Two-electron density-matrix bounds for trans-difluorodiazene (FNNF), (8e, 8o)

The model geometry is planar C2h, with these bond lengths in Å: N1–F1, N2–F2 1.35; N1–N2 1.22. Angle: F1–N1–N2 107°. Dihedral: F1–N1–N2–F2 180°. H is the Coulomb Hamiltonian of 8 electrons in the 8 natural orbitals of a ¹Ag CASSCF/cc-pVDZ solution, with 12 inner orbitals (5 ag, 1 bg, 1 au, 5 bu) kept full. This finite model is defined by its integrals in double precision, and its lower bounds say nothing about the continuum.

Orbitals (C2h labels; main atomic weights):
1 (ag): σ(N1–N2); N 2p 92%
2 (bu): σ(N–F); F 2p 55%, N 2p 41%
3 (ag): σ(N–F); F 2p 69%, N 2p 29%
4 (au): π(N1–N2); N 2p 98%
5 (bg): π*(N1–N2); N 2p 95%
6 (bu): σ*(N–F); F 2p 39%, N 2p 36%
7 (ag): mixed; N 2p 59%, F 2p 25%
8 (bu): σ*(N1–N2); N 2p 71%, N 2s 24%

The determinant Φ with occupations |22220000⟩ lies at −307.5967 hartree. E is H's lowest singlet eigenvalue, in millihartree (mEh) from there, and −E will be called the correlation energy. How closely does each positivity condition bound E, and what does it forbid?

Energy bounds are rounded outwards (lower ones down, upper ones up). The gaps and percentages that follow come from the printed numbers, and are rounded down where marked ≥.

⟨H⟩ is linear in the one- and two-electron density matrices (the moments), so its minimum under conditions that every state obeys is a lower bound, here certified in interval arithmetic. The minimizing moments are called the optimum. With annihilators a, occupations n = a†a and their total N, ⟨B†B⟩ ≥ 0 for any linear combination B of monomials aa (D), a†a† (Q) or a†a (G). For aaa (T1) or a†aa (T2), the three-electron terms cancel in ⟨B†B + BB†⟩ ≥ 0. The moments are spin-invariant, and obey the sum rules ⟨X(N − 8)⟩ = ⟨XS_z⟩ = 0 for X = 1 or a†a. So the 8 electrons form 10 singlet and 18 triplet pairs, as do the 8 holes. The 334 distinct moments fill blocks of these sizes.
operators | Ag | Bg | Au | Bu
D, Q, spin 0 | 14 | 6 | 6 | 10
D, Q, spin 1 | 6 | 6 | 6 | 10
G, spin 0 | 20 | 12 | 12 | 20
G, spin 1 | 20 | 12 | 12 | 20
T1, spin 1/2 | 47 | 37 | 37 | 47
T1, spin 3/2 | 13 | 15 | 15 | 13
T2, spin 1/2 | 144 | 112 | 112 | 144
T2, spin 3/2 | 60 | 52 | 52 | 60

H couples Φ by V = 192 mEh to a function with occupations |22202000⟩ that lies Δ = 808 above it, so those two alone reach about Δ/2 − √(V² + Δ²/4) = −43. Full CI (480 ¹Ag functions) gives a state Ψ with the leading weights |22220000⟩ 0.908, |22202000⟩ 0.031, |21120110⟩ 0.017, |12211001⟩ 0.010, |22020200⟩ 0.0088, |20220200⟩ 0.0049 and occupations 1.976, 1.962, 1.954, 1.918, 0.081, 0.050, 0.035, 0.024. Ψ proves E ≤ −164.979 and is numerically exact, so a lower bound's gap to that is its own slack. Among cheaper upper bounds, CISD (49 functions) gives −153.8, CISDT (153 functions) gives −154.5 and CISDTQ (327 functions) gives −164.67.

In the ladder, Pauli caps each spin orbital at one electron. An eigenvalue is the least value of a condition's mean square over B with coefficients of norm 1, and the last column has those below −10⁻⁵ of the next two conditions, at each optimum.
conditions | E ≥ | gap | gap over −E | seconds | eigenvalues
D | −4397 | 4232.021 | 2565% | 0.04 | Q −2.9, G −12
D+Pauli | −3254 | 3089.021 | 1872% | 0.03 | Q −1.0, G −4.2
DQ | −1209 | 1044.021 | 633% | 0.05 | G −2.7, T1 −0.49
DG | −182.76 | 17.781 | 11% | 0.07 | Q −0.040, T1 −0.035
DQG | −178.91 | 13.931 | 8.4% | 0.09 | T1 −0.0087, T2 −0.012
DQG+T1 | −169.17 | 4.191 | 2.5% | 0.2 | T2 −0.0024
DQG+T2 | −165.551 | 0.572 | 0.35% | 1.0 | T1 −0.00001
DQG+T1+T2 | −165.550 | 0.571 | 0.35% | 1.3 | –

D alone lets orbital 2 [σ(N–F)] hold 3.80 electrons, and Pauli closes 27% of the D gap.

The D+Pauli optimum violates Q, for example on orbital 1 [σ(N1–N2)]. For B = a†₁↑a†₁↓, B†B = (1−n₁↑)(1−n₁↓) = 1 − n₁↑ − n₁↓ + n₁↑n₁↓ has the mean 0.005 in Ψ, but −0.938 in that optimum. In all, Q closes 66% of the D+Pauli gap. Imposing this inequality alone gives E ≥ −3097, or 7.7% of the gain from Q.

The DQ optimum violates G, for example on orbitals 1 [σ(N1–N2)], 2, 3 [σ(N–F)] and 8 [σ*(N1–N2)]. Take B₁ = a†₈↑a₂↓ and B₂ = a†₁↑a₃↓.
rounded mean of | Ψ | DQ
B₁†B₁ = n₂↓(1−n₈↑) = n₂↓ − n₂↓n₈↑ | 0.970 | 0.329
B₂†B₂ = (1−n₁↑)n₃↓ = n₃↓ − n₁↑n₃↓ | 0.011 | −0.083
B₁†B₂ = a†₂↓a₈↑a†₁↑a₃↓ = a†₁↑a†₂↓a₈↑a₃↓ | 0.000 | 0.396
The last column's −0.083 for B₂ is already impossible, and the cross term makes it worse. For B = B₁ − B₂, ⟨B†B⟩ = 0.329 − 0.083 − 2×0.396 = −0.546, against 0.981 in Ψ. In all, G closes 99% of the DQ gap. Imposing this 2×2 block alone gives E ≥ −1188, or 2.0% of the gain from G. All of G on these 4 orbitals gives E ≥ −1083, or 12% of that gain.

The DG optimum violates Q, for example on orbitals 1 [σ(N1–N2)], 3 [σ(N–F)] and 6 [σ*(N–F)]. Take B₁ = a†₆↑a†₆↓, B₂ = a†₃↑a†₃↓ and B₃ = a†₁↑a†₁↓.
rounded mean of | Ψ | DG
B₁†B₁ = (1−n₆↑)(1−n₆↓) = 1 − n₆↑ − n₆↓ + n₆↑n₆↓ | 0.965 | 0.964
B₂†B₂ = (1−n₃↑)(1−n₃↓) = 1 − n₃↑ − n₃↓ + n₃↑n₃↓ | 0.013 | 0.016
B₃†B₃ = (1−n₁↑)(1−n₁↓) = 1 − n₁↑ − n₁↓ + n₁↑n₁↓ | 0.005 | 0.006
B₁†B₂ = a₆↓a₆↑a†₃↑a†₃↓ = a†₃↑a†₃↓a₆↓a₆↑ | −0.095 | −0.111
B₁†B₃ = a₆↓a₆↑a†₁↑a†₁↓ = a†₁↑a†₁↓a₆↓a₆↑ | −0.013 | −0.070
B₂†B₃ = a₃↓a₃↑a†₁↑a†₁↓ = a†₁↑a†₁↓a₃↓a₃↑ | 0.001 | −0.005
For B = B₁ + 4B₂ + 4B₃, the last column gives ⟨B†B⟩ = 0.964 + 16×0.016 + 16×0.006 − 8×0.111 − 8×0.070 − 32×0.005 = −0.292, against 0.421 in Ψ. In all, Q closes 22% of the DG gap. Imposing this 3×3 block alone gives E ≥ −182.65, or 2.9% of the gain from Q. All of Q on these 3 orbitals gives E ≥ −182.64, or 3.1% of that gain.

The DQG optimum violates T1, for example on orbitals 2, 3 [σ(N–F)], 5 [π*(N1–N2)], 6 [σ*(N–F)] and 7 [mixed]. Take B₁ = a₇↑a₅↓a₃↑ and B₂ = a₆↑a₅↓a₂↑ (braces are anticommutators).
rounded mean of | Ψ | DQG
{B₁†, B₁} = n₃↑n₅↓n₇↑ + (1−n₃↑)(1−n₅↓)(1−n₇↑) = 1 − n₃↑ − n₅↓ − n₇↑ + n₃↑n₅↓ + n₃↑n₇↑ + n₅↓n₇↑ | 0.0148 | 0.0184
{B₂†, B₂} = n₂↑n₅↓n₆↑ + (1−n₂↑)(1−n₅↓)(1−n₆↑) | 0.0085 | 0.0007
{B₁†, B₂} = [n₅↓ + (1−n₅↓)]a†₃↑a†₇↑a₆↑a₂↑ = a†₃↑a†₇↑a₆↑a₂↑ | 0.0097 | 0.0089
In the last column the cross term's size exceeds the Cauchy–Schwarz limit √(0.0184×0.0007) = 0.0036. For B = B₁ − 2B₂, ⟨B†B + BB†⟩ = 0.0184 + 4×0.0007 − 4×0.0089 = −0.0144, against 0.0100 in Ψ. In all, T1 closes 70% of the DQG gap. Imposing this 2×2 block alone gives E ≥ −178.83, or 0.8% of the gain from T1. All of T1 on these 5 orbitals gives E ≥ −176.76, or 22% of that gain.

The DQG optimum violates T2, for example on orbitals 2, 3 [σ(N–F)] and 4 [π(N1–N2)]. Take B₁ = a†₃↓a₄↑a₂↑ and B₂ = a†₂↓a₄↑a₃↑.
rounded mean of | Ψ | DQG
{B₁†, B₁} = n₂↑(1−n₃↓)n₄↑ + (1−n₂↑)n₃↓(1−n₄↑) = n₃↓ − n₂↑n₃↓ + n₂↑n₄↑ − n₃↓n₄↑ | 0.0136 | 0.0169
{B₂†, B₂} = (1−n₂↓)n₃↑n₄↑ + n₂↓(1−n₃↑)(1−n₄↑) | 0.0090 | 0.0029
{B₁†, B₂} = −[n₄↑ + (1−n₄↑)]a†₂↑a†₂↓a₃↓a₃↑ = −a†₂↑a†₂↓a₃↓a₃↑ | −0.0099 | −0.0105
In the last column the cross term's size exceeds the Cauchy–Schwarz limit √(0.0169×0.0029) = 0.0070. For B = B₁ + 2B₂, ⟨B†B + BB†⟩ = 0.0169 + 4×0.0029 − 4×0.0105 = −0.0135, against 0.0100 in Ψ. In all, T2 closes 96% of the DQG gap. Imposing this 2×2 block alone gives E ≥ −178.82, or 0.7% of the gain from T2. All of T2 on these 3 orbitals gives E ≥ −178.81, or 0.7% of that gain.

The DQG+T1 optimum violates T2, for example on orbitals 1 [σ(N1–N2)], 5 [π*(N1–N2)], 6 [σ*(N–F)], 7 [mixed] and 8 [σ*(N1–N2)]. Take B₁ = a†₇↓a₈↑a₇↑, B₂ = a†₆↓a₈↑a₆↑, B₃ = a†₅↓a₈↑a₅↑ and B₄ = a†₁↓a₈↑a₁↑.
rounded mean of | Ψ | DQG+T1
{B₁†, B₁} = n₇↑(1−n₇↓)n₈↑ + (1−n₇↑)n₇↓(1−n₈↑) = n₇↓ − n₇↑n₇↓ + n₇↑n₈↑ − n₇↓n₈↑ | 0.01065 | 0.00989
{B₂†, B₂} = n₆↑(1−n₆↓)n₈↑ + (1−n₆↑)n₆↓(1−n₈↑) | 0.00955 | 0.00901
{B₃†, B₃} = n₅↑(1−n₅↓)n₈↑ + (1−n₅↑)n₅↓(1−n₈↑) | 0.00501 | 0.00529
{B₄†, B₄} = n₁↑(1−n₁↓)n₈↑ + (1−n₁↑)n₁↓(1−n₈↑) | 0.00154 | 0.00158
{B₁†, B₂} = [n₈↑ + (1−n₈↑)]a†₆↓a†₇↑a₇↓a₆↑ = a†₆↓a†₇↑a₇↓a₆↑ | −0.00875 | −0.00804
{B₁†, B₃} = [n₈↑ + (1−n₈↑)]a†₅↓a†₇↑a₇↓a₅↑ = a†₅↓a†₇↑a₇↓a₅↑ | −0.00087 | −0.00154
{B₁†, B₄} = [n₈↑ + (1−n₈↑)]a†₁↓a†₇↑a₇↓a₁↑ = a†₁↓a†₇↑a₇↓a₁↑ | 0.00026 | 0.00062
{B₂†, B₃} = [n₈↑ + (1−n₈↑)]a†₅↓a†₆↑a₆↓a₅↑ = a†₅↓a†₆↑a₆↓a₅↑ | −0.00056 | −0.00068
{B₂†, B₄} = [n₈↑ + (1−n₈↑)]a†₁↓a†₆↑a₆↓a₁↑ = a†₁↓a†₆↑a₆↓a₁↑ | −0.00006 | 0.00004
{B₃†, B₄} = [n₈↑ + (1−n₈↑)]a†₁↓a†₅↑a₅↓a₁↑ = a†₁↓a†₅↑a₅↓a₁↑ | 0.00164 | 0.00212
For B = B₁ + B₂ + B₃ − 2B₄, the last column gives ⟨B†B + BB†⟩ = 0.00989 + 0.00901 + 0.00529 + 4×0.00158 − 2×0.00804 − 2×0.00154 − 4×0.00062 − 2×0.00068 − 4×0.00004 − 4×0.00212 = −0.00113, against 0.00365 in Ψ. In all, T2 closes 86% of the DQG+T1 gap. Imposing this 4×4 block alone gives E ≥ −169.15, or 0.6% of the gain from T2. All of T2 on these 5 orbitals gives E ≥ −169.11, or 1.7% of that gain.

The optima's moments, here and above, are uncertified. In this selection, n with no arrow counts both spins, and S is an orbital's spin.
rounded mean of | Ψ | DQG+T1+T2 | DQG+T1 | DQG | DQ
n₁ | 1.976 | 1.976 | 1.974 | 1.972 | 1.333
n₂ | 1.962 | 1.961 | 1.961 | 1.960 | 1.166
n₃ | 1.954 | 1.953 | 1.951 | 1.948 | 0.965
n₄ | 1.918 | 1.918 | 1.914 | 1.907 | 1.293
n₅ | 0.081 | 0.082 | 0.086 | 0.093 | 0.707
n₆ | 0.050 | 0.050 | 0.053 | 0.054 | 1.063
n₇ | 0.035 | 0.036 | 0.037 | 0.039 | 0.794
n₈ | 0.024 | 0.024 | 0.025 | 0.027 | 0.679
a†₅↑a†₅↓a₄↓a₄↑ | −0.177 | −0.177 | −0.181 | −0.184 | −0.351
a†₆↑a†₆↓a₃↓a₃↑ | −0.095 | −0.096 | −0.098 | −0.112 | 0.012
a†₆↑a†₆↓a₂↓a₂↑ | −0.071 | −0.071 | −0.072 | −0.075 | −0.035
S₆·S₇ | −0.013 | −0.013 | −0.012 | −0.009 | 0.097
S₄·S₅ | −0.008 | −0.008 | −0.009 | −0.009 | 0.150

So −165.550 ≤ E ≤ −164.979. CISD provably holds at least 153.8/178.91 ≥ 85.9% of the correlation energy by DQG, and 153.8/165.550 ≥ 92.9% by DQG+T1+T2.